Onsager's bound for 38 ions in an anisotropic harmonic trap

38 classical point ions move in three dimensions, each of charge q = 1. A pair at distance r has the energy qq′/r, and the trap gives each particle (2x² + 2y² + 3z²)/2. Enclose the lowest energy E₀.

Bounds are rounded outwards (lower ones down, upper ones up), and the balanced spring constants down. Gaps come from the printed bounds.

Onsager's idea is to smear each charge over a ball of radius a. By Newton's theorem that can only lower the repulsions, and it adds the self-energy 3q²/(5a). The result is a charged fluid, whose energy is convex in its density, so it can't lie below the fluid's equilibrium.

The fluid. A uniform ellipsoid with charge Q = 38 cancels the trap if its semi-axes have the product 3Q/7 = 114/7 and its depolarizing factors are 2/7, 2/7 and 3/7. The semi-axes X, Y, Z = 2.84305, 2.84305, 2.01483 balance spring constants of 1.99999, 1.99999, 2.99999, just below the true ones, which keeps the bound valid. Its energy is 0.9Q² R_F(X², Y², Z²) = 1299.6 × 0.390441036 ≈ 507.41717, with Carlson's elliptic integral.

Smearing also raises a particle's trap energy by (7/10)qa². The two costs are least at a³ = (3/7)q, when the ball has the fluid's density, and then total 0.9q²/a. So a = 0.7539, and with the unrounded a each particle costs 1.1937172. Subtracting 45.36125 gives E₀ ≥ 462.055.

The best of 300 numerical descents gives 462.055 ≤ E₀ ≤ 462.904. Smearing adds 4.320 to each of its second moments Σqx², which the table compares with the fluid's.
axis | fluid's edge | farthest particle | fluid's moment | crystal's | smeared crystal's
x | 2.84 | 2.25 | 61.43 | 57.26 | 61.58
y | 2.84 | 2.20 | 61.43 | 57.27 | 61.59
z | 2.01 | 1.32 | 30.85 | 26.51 | 30.83

Overlapping balls account for 15.8% of the gap (uncertified, from unrounded values): 125 pairs within 1.51, the closest at 1.12. The rest is the smeared crystal's energy above the fluid's. Relative to the correlation energy, 44.51, by which the crystal undercuts the 507.41717 of the fluid, the gap is 1.9%. Other shapes, each at its best size, do no better:
smearing | lower bound | gap
hollow spheres | 459.79 | 7.0%
Gaussian clouds | 460.51 | 5.4%

By the virial theorem the trap holds a third of E₀, so in any ground state its energy is between 154.018 and 154.302.